Lower bounds from spin-reflection positivity for a C₁₂H₁₂ hydrocarbon with one octagon in the Hubbard model

The molecule is C₁₂H₁₂, with the SMILES C=CC(=C)C1=CC=CC=CC=C1. Its 12 carbons, numbered in that order, have one π orbital each, and the 12 bonds are 1–2–3–4, 5–6–…–12, 3–5 and 5–12. The Hamiltonian is H = −t Σ hᵢⱼ + U Σ nᵢ↑nᵢ↓, where hᵢⱼ = Σσ (c†ᵢσ cⱼσ + h.c.) hops along a bond. Here t = 1 and U = 1.5, so energies are in units of t.

E(M) is the lowest energy of this finite lattice model with 12 π electrons and Sᶻ = M, that is, with total spin at least M. We certify these energies and the spin gap.

Bounds are rounded outwards (lower ones down, upper ones up), unless marked ≈. Differences and percentages come from the printed numbers, and errors marked < are rounded up.

Atoms 1, 3, 6, 8, 10 and 12 form one sublattice, against six in the other, and we start from half the difference, M = 0. Exchange particles and holes for the down spins, with a sign on one sublattice. A state becomes a 924×924 matrix W, indexed by the occupations a of six up electrons and b of six down holes. H acts as L(W) = TW + WT + D∘W, where T is the spinless hopping, ∘ multiplies entries, and D(a, b) = 9 − 1.5a·b. The cross term is minus a Gram matrix.

Replacing a Hermitian W by |W| can't raise that term and changes no other, so some lowest state has W₀ ⪰ 0 (Lieb). If W ≻ 0 and L(W) ⪰ eW, then E(0) tr(W₀W) = tr(W₀L(W)) ≥ e tr(W₀W). This matrix form of Barta's bound needs only 924×924 factorizations for 853,776 amplitudes. The Hückel levels are ±2.197, ±1.776, ±1.414, ±1.271, ±0.638 and 0 (twice). W = 1 has L(W) = 2T, so the lowest six give e ≈ 2×(−7.296) = −14.592. The best determinant found gives −10.36974 and a converged Lanczos vector −10.83951. Errors below are measured from the latter, as shares of the correlation energy between the two, 0.46977.

The matrix exp(−βT) is a projected spin-density-wave state, and multiplying its entries by exp(−gD), a Gutzwiller factor, keeps it positive. With tr W² = 1 and δ = 10⁻⁷ added to the diagonal, the largest e and the Rayleigh quotient bracket E(0) (a dash is below −100):

β | g = 0 | g = 0.05 | g = 0.1 | g = 0.2 | g = 0.3
0.3 | [−12.4, −6.3] | [−12.5, −6.0] | [−12.6, −5.7] | [−12.8, −5.0] | [−13.0, −4.4]
0.5 | [−11.66, −8.5] | [−11.77, −8.3] | [−11.9, −8.0] | [−12.2, −7.3] | [−12.4, −6.7]
0.7 | [−13.8, −9.7] | [−11.39, −9.5] | [−11.46, −9.3] | [−11.69, −8.8] | [−12.0, −8.2]
1.5 | [–, −10.43] | [−41, −10.57] | [−19.2, −10.65] | [−11.12, −10.62] | [−11.32, −10.35]
3 | [–, −10.31] | [−56, −10.52] | [−31, −10.67] | [−22, −10.785] | [−18.1, −10.65]
10 | [–, −10.25] | [–, −10.48] | [−77, −10.64] | [−49, −10.770] | [−36, −10.65]

The best lower bound here, at β = 1.5 and g = 0.2, errs by 60%, and the best upper bound, at β = 3 and g = 0.2, by 12%. The latter state's own lower bound is worse than that of W = 1. Lanczos vectors grown from W = 1 needn't be positive, so δ is tuned for their lower bounds.

steps | least eigenvalue of W | δ | E(0) ≥ | error | E(0) ≤ | error
4 | −0.03 | 0.1 | −12.61 | 377% | −8.496 | 499%
8 | −0.009 | 0.03 | −11.26 | 90% | −10.615 | 48%
12 | −0.002 | 0.1 | −11.97 | 241% | −10.817 | 4.8%
16 | −5×10⁻⁴ | 0.003 | −11.33 | 104% | −10.8382 | 0.28%
24 | −5×10⁻⁵ | 3×10⁻⁴ | −10.95 | 24% | −10.83950 | 0.0021%
32 | −6×10⁻⁷ | 3×10⁻⁵ | −10.8422 | 0.57% | −10.83951 | <0.003%

After 75 Lanczos steps, W's eigenvalues begin 0.663, 0.663, 0.132, 0.132 and 0.101, and 12 of the 924 are below 10⁻⁷. With δ = 10⁻⁷ it proves −10.83953 ≤ E(0) ≤ −10.83951, in 8.5 s. Other sectors go the same way.

M | size of W | free electrons | E(M) ≥ | E(M) ≤ | E(M) − E(M − 1)
0 | 924 | −14.592 | −10.8396 | −10.8395 | –
1 | 792 | −14.592 | −10.7511 | −10.7510 | [0.0884, 0.0886]
2 | 495 | −13.316 | −9.8469 | −9.8468 | [0.9041, 0.9043]
3 | 220 | −10.774 | −7.9378 | −7.9377 | [1.9090, 1.9092]
4 | 66 | −7.946 | −5.8045 | −5.8044 | [2.1332, 2.1334]
5 | 12 | −4.394 | −3.2314 | −3.2313 | [2.5730, 2.5732]
6 | 1 | 0.000 | 0.0000 | 0.0000 | [3.2313, 3.2314]

So the ground state is a singlet, and the lowest state of higher spin is 0.0884 to 0.0886 above it, against 0.000 for free electrons.